A one-dimensional mixture of four Bose gases and one Fermi gas with contact repulsion

Spinless particles fill an infinite line, with ħ = 1, total density 1 and pair potentials λc δ(x − x′). We bound the ground-state energy per particle, E, at λ = 0.02, 0.2, 1 and 2.

Species | Density | Mass | c with A | c with B | c with C | c with D | c with E
A (boson) | 0.1 | 1 | 8 | 4 | 3 | 1 | 1
B (boson) | 0.1 | 0.5 | 4 | 4 | 3 | 4 | 0
C (boson) | 0.1 | 2 | 3 | 3 | 4 | 4 | 2
D (boson) | 0.1 | 1 | 1 | 4 | 4 | 5 | 2
E (fermion) | 0.6 | 4 | 1 | 0 | 2 | 2 | –

Bounds on E and e(γ) are rounded outwards (lower ones down, upper ones up). Gaps come from the printed numbers.

A Lieb–Liniger gas of density n, inverse mass μ and coupling g has the energy density μn³e(γ)/2, with γ = g/(μn). Here e rises from γ at weak coupling to π²/3, and is enclosed from its integral equation, at the unrounded γ. The lowest state of any symmetry is bosonic, so this is a lower bound for any set of species that share μ and g. Split H into such pieces, where the μ's of those that hold a species add to at most its 1/mass, and the g's of those that hold a pair to at most its λc. The pieces' energies add to a lower bound. Like fermions never meet, so their coupling counts as ∞.

λ | Piece | n | μ | g | γ | e(γ) ≥ | Energy
0.02 | ABCD | 0.4 | 0.27 | 0.02 | 0.185 | 0.1535 | 0.00133
0.02 | ABC | 0.3 | 0.224 | 0.02 | 0.298 | 0.2344 | 0.00071
0.02 | CDE | 0.8 | 0.006 | 0.04 | 8.33 | 2.177 | 0.00334
0.02 | AE | 0.7 | 0.0018 | 0.02 | 15.9 | 2.604 | 0.00080
0.02 | BD | 0.2 | 0.724 | 0.04 | 0.276 | 0.2195 | 0.00064
0.02 | A | 0.1 | 0.5042 | 0.1 | 1.98 | 1.044 | 0.00026
0.02 | E | 0.6 | 0.2422 | ∞ | ∞ | 3.289 | 0.08603
So E ≥ 0.0931. Unused coupling: AB 0.04, AC 0.02, BC 0.02, BD 0.02, CD 0.02.
0.2 | ACDE | 0.9 | 0.042 | 0.2 | 5.29 | 1.815 | 0.0278
0.2 | ABC | 0.3 | 0.1 | 0.1 | 3.33 | 1.435 | 0.0019
0.2 | BCD | 0.3 | 0.326 | 0.3 | 3.07 | 1.369 | 0.0060
0.2 | CDE | 0.8 | 0.029 | 0.2 | 8.62 | 2.202 | 0.0163
0.2 | AB | 0.2 | 0.5 | 0.18 | 1.80 | 0.9786 | 0.0020
0.2 | BD | 0.2 | 0.576 | 0.218 | 1.89 | 1.012 | 0.0023
0.2 | A | 0.1 | 0.358 | 1.12 | 31.3 | 2.908 | 0.0005
0.2 | B | 0.1 | 0.498 | 0.002 | 0.0402 | 0.03684 | 9×10⁻⁶
0.2 | D | 0.1 | 0.027 | 0.082 | 30.4 | 2.897 | 0.00004
0.2 | E | 0.6 | 0.179 | ∞ | ∞ | 3.289 | 0.0636
So E ≥ 0.120. Unused coupling: AB 0.52, AC 0.3, BC 0.2, BD 0.282, CD 0.1.
1 | ACDE | 0.9 | 0.15 | 1 | 7.41 | 2.086 | 0.1141
1 | BCD | 0.3 | 0.25 | 1.2 | 16.0 | 2.608 | 0.0088
1 | CDE | 0.8 | 0.1 | 1 | 12.5 | 2.461 | 0.0630
1 | AB | 0.2 | 0.85 | 1.7 | 10.0 | 2.310 | 0.0079
1 | BD | 0.2 | 0.5 | 0.98 | 9.80 | 2.296 | 0.0046
1 | B | 0.1 | 0.4 | 0.12 | 3.00 | 1.352 | 0.0003
So E ≥ 0.198. Unused coupling: AA 5.3, AB 2.3, AC 2, BC 1.8, BD 1.82, CC 0.8, CD 0.8, DD 0.82.
2 | ACDE | 0.9 | 0.17 | 2 | 13.1 | 2.489 | 0.1542
2 | BCD | 0.3 | 0.25 | 2.4 | 32.0 | 2.915 | 0.0098
2 | CDE | 0.8 | 0.078 | 2 | 32.1 | 2.916 | 0.0582
2 | AB | 0.2 | 0.828 | 3.2 | 19.3 | 2.707 | 0.0090
2 | BD | 0.2 | 0.5 | 2.1 | 21.0 | 2.747 | 0.0055
2 | A | 0.1 | 0.002 | 10.8 | 54000 | 3.288 | 3×10⁻⁶
2 | B | 0.1 | 0.422 | 0.3 | 7.11 | 2.054 | 0.0004
2 | C | 0.1 | 0.002 | 1.6 | 8000 | 3.288 | 3×10⁻⁶
2 | D | 0.1 | 0.002 | 1.5 | 7500 | 3.288 | 3×10⁻⁶
2 | E | 0.6 | 0.002 | ∞ | ∞ | 3.289 | 0.0007
So E ≥ 0.237. Unused coupling: AB 4.8, AC 4, BC 3.6, BD 3.5, CD 1.6.

From above, a group of species shares one Lieb–Liniger wavefunction, with μ averaged over its particles and g over its pairs. Groups that overlap are independent, and add the mean field λc n n′ for each two of their species. Separate domains divide the line; n is then the density inside one, and its energy is weighted by its share.

λ | Group | Domain (share) | n | μ | g | γ | e(γ) ≤ | Energy
0.02 | A | 1 (1) | 0.1 | 1 | 0.16 | 1.60 | 0.9024 | 0.00045
0.02 | BCD | 1 (1) | 0.3 | 7/6 | 7/90 | 0.222 | 0.1810 | 0.00285
0.02 | E | 1 (1) | 0.6 | 0.25 | ∞ | ∞ | 3.290 | 0.08883
Mean field adds 0.00760, so E ≤ 0.0998.
0.2 | ABCD | 1 (1) | 0.4 | 1.125 | 0.7375 | 1.64 | 0.9178 | 0.0330
0.2 | E | 1 (1) | 0.6 | 0.25 | ∞ | ∞ | 3.290 | 0.0888
Mean field adds 0.0600, so E ≤ 0.182.
1 | A | 1 (0.22) | 5/11 | 1 | 8 | 17.6 | 2.661 | 0.0275
1 | D | 1 (0.22) | 5/11 | 1 | 5 | 11.0 | 2.378 | 0.0246
1 | B | 2 (0.66) | 5/33 | 2 | 4 | 13.2 | 2.496 | 0.0057
1 | E | 2 (0.66) | 10/11 | 0.25 | ∞ | ∞ | 3.290 | 0.2039
1 | C | 3 (0.12) | 5/6 | 0.5 | 4 | 9.60 | 2.282 | 0.0396
Mean field adds 0.0455, so E ≤ 0.347.
2 | A | 1 (0.24) | 5/12 | 1 | 16 | 38.4 | 2.974 | 0.0258
2 | D | 1 (0.24) | 5/12 | 1 | 10 | 24.0 | 2.807 | 0.0244
2 | B | 2 (0.64) | 5/32 | 2 | 8 | 25.6 | 2.834 | 0.0069
2 | E | 2 (0.64) | 15/16 | 0.25 | ∞ | ∞ | 3.290 | 0.2169
2 | C | 3 (0.12) | 5/6 | 0.5 | 8 | 19.2 | 2.705 | 0.0470
Mean field adds 0.0833, so E ≤ 0.405.

Method | λ = 0.02 | λ = 0.2 | λ = 1 | λ = 2
E ≥, pieces of one species (0.04 s per λ) | 0.0901 | 0.093 | 0.095 | 0.095
E ≥, pieces of up to two species (0.2 s) | 0.0914 | 0.107 | 0.142 | 0.154
E ≥, pieces of up to three species (0.3 s) | 0.0928 | 0.118 | 0.183 | 0.211
E ≥, pieces of up to four species (0.3 s) | 0.0931 | 0.120 | 0.198 | 0.237
E ≥, pieces of up to five species (0.3 s) | 0.0931 | 0.120 | 0.198 | 0.237
E ≤, all independent | 0.1000 | 0.192 | 0.586 | 1.076
E ≤, one group | 0.9870 | 0.987 | 0.987 | 0.987
E ≤, all apart | 0.1731 | 0.360 | 0.585 | 0.666
E ≤, best grouping | 0.0998 | 0.182 | 0.347 | 0.405
best gap/upper bound | 6.7% | 34% | 43% | 41%